The monomer–dimer gas on the Union Jack lattice

The infinite Union Jack lattice has sites A and B in each cell (r₁,r₂). The bonds are A–A(1,0), A–A(0,1), A–B, A–B(−1,0), A–B(0,−1), A–B(−1,−1) and their translates, where a bare letter means cell 0. Dimers cover bonds, no two sharing a site, with activity z = 1. Bound the pressure p = lim (ln Z)/N per site.

Bounds are rounded outwards (lower ones down, upper ones up). Gaps and percentages come from the printed numbers.

By Heilmann–Lieb the matching polynomial's roots are real, with squares x ≤ 4(8 − 1) = 28. So p is the mean of g(x) = ½ ln(1 + x), whose derivatives alternate in sign. By Godsil, ⟨xᵏ⟩ counts closed walks of length 2k on the tree of self-avoiding paths.

From A, the paths of 1, 2, … steps number 8, 40, 200, 960, 4528, and the closed walks of 2, 4, … steps 8, 8² + 4×7 + 4×3 = 104, 8³ + 2×8×40 + 4×7² + 4×3² + 200 = 1584, then 26096 and 450480.
From B, the paths of 1, 2, … steps number 4, 28, 140, 692, 3316, and the closed walks of 2, 4, … steps 4, 4² + 4×7 = 44, 4³ + 2×4×28 + 4×7² + 140 = 624, then 9884 and 166432.
With four rings of 3 bonds per cell, the mean first departs from that on the tree of all non-reversing paths at k = 3: 1116 − 6×4/2 = 1104.

For k = 0, 1, …, the moments mₖ = ⟨xᵏ⟩ begin 1, 6, 74, 1104, 17990, 308456, 5466332, 99136176. The means of (28 − x)xᵏ begin 22, 94, 968, 12922, 195264, 3170436.

A Gauss, Radau or Lobatto rule replaces the spectrum by a few weighted nodes with the same moments up to order K, fixing none, one or both ends of x's range as nodes. The others are the roots of a polynomial that is orthogonal under the weight which vanishes at those ends. The rule integrates a Hermite interpolant of g, whose remainder has one sign, so rules with a node at 0 give lower bounds and the others upper bounds.
K = 1: Lobatto gives (11/14) g(0) + (3/14) g(28), so p ≥ 0.360.
   Gauss gives g(6), so p ≤ 0.973.
K = 2: Radau gives (19/37) g(0) + (18/37) g(37/3), so p ≥ 0.630.
   Radau gives (242/261) g(47/11) + (19/261) g(28) ≈ 0.771 + 0.123, so p ≤ 0.894.
K = 3: Lobatto gives (445/968) g(0) + 0.5156 g(484/47) + (41/1664) g(28) ≈ 0 + 0.625 + 0.041, so p ≥ 0.666.
   Gauss, from the roots of 19x² − 330x + 574, gives 0.6996 g(1.961) + 0.3004 g(15.41) ≈ 0.380 + 0.420, so p ≤ 0.800.
K = 4: Radau, from the roots of 287x² − 6561x + 28111, gives 0.3551 g(0) + 0.4423 g(5.712) + 0.2026 g(17.15) ≈ 0 + 0.4210 + 0.2936, so p ≥ 0.714.
   Radau, from the roots of 3115x² − 48323x + 69411, gives 0.6526 g(1.602) + 0.3388 g(13.91) + 0.008617 g(28) ≈ 0.312 + 0.458 + 0.015, so p ≤ 0.785.
K = 5: Lobatto, from the roots of 69411x² − 1461580x + 5509367, gives 0.3307 g(0) + 0.4310 g(4.918) + 0.2354 g(16.14) + 0.002874 g(28) ≈ 0 + 0.383 + 0.334 + 0.005, so p ≥ 0.722.
   Gauss, from the roots of 9983x³ − 278830x² + 1856869x − 1529026, gives 0.5347 g(0.9560) + 0.3171 g(8.830) + 0.1482 g(18.14) ≈ 0.1794 + 0.3624 + 0.2187, so p ≤ 0.761.

Gaps are relative to the last row's midpoint, p ≈ 0.744, and K = 9 is skipped.
K | p ≥ | p ≤ | gap/p
6 | 0.735 | 0.757 | 3.0%
7 | 0.737 | 0.750 | 1.7%
8 | 0.7410 | 0.7481 | 0.95%
10 | 0.7429 | 0.7454 | 0.34%
These rules and 10 exact moments took 0.9 s. The Mayer series begins 3 − 37/2 + 184 − 8995/4 ≈ −2080, with growing terms. Over a range of z, K = 8 gives:
z | p ≥ | p ≤
1/4 | 0.36772 | 0.36788
1/2 | 0.5376 | 0.5391
1 | 0.7410 | 0.7481
2 | 0.970 | 0.994
4 | 1.216 | 1.272
10 | 1.557 | 1.678

The covered share of the sites is ρ = ⟨zx/(1 + zx)⟩. Its derivatives in x alternate too, and the rules without the top node are Padé approximants. These are the first few.
ρ ≤ 6z/(1 + 6z) ≤ 0.8572
ρ ≥ 18z/(3 + 37z) = 0.4500
ρ ≤ (114z + 574z²)/(19 + 330z + 574z²) ≤ 0.7454
ρ ≥ (1722z + 18128z²)/(287 + 6561z + 28111z²) ≥ 0.5678
ρ ≤ (59898z + 934238z² + 1529026z³)/(9983 + 278830z + 1856869z² + 1529026z³) ≤ 0.6867
K = 10 gives 0.635 ≤ ρ ≤ 0.648. The Bethe approximation, which ignores rings, gives p ≈ 0.7462, and that lies 0.11% of p above the upper bound.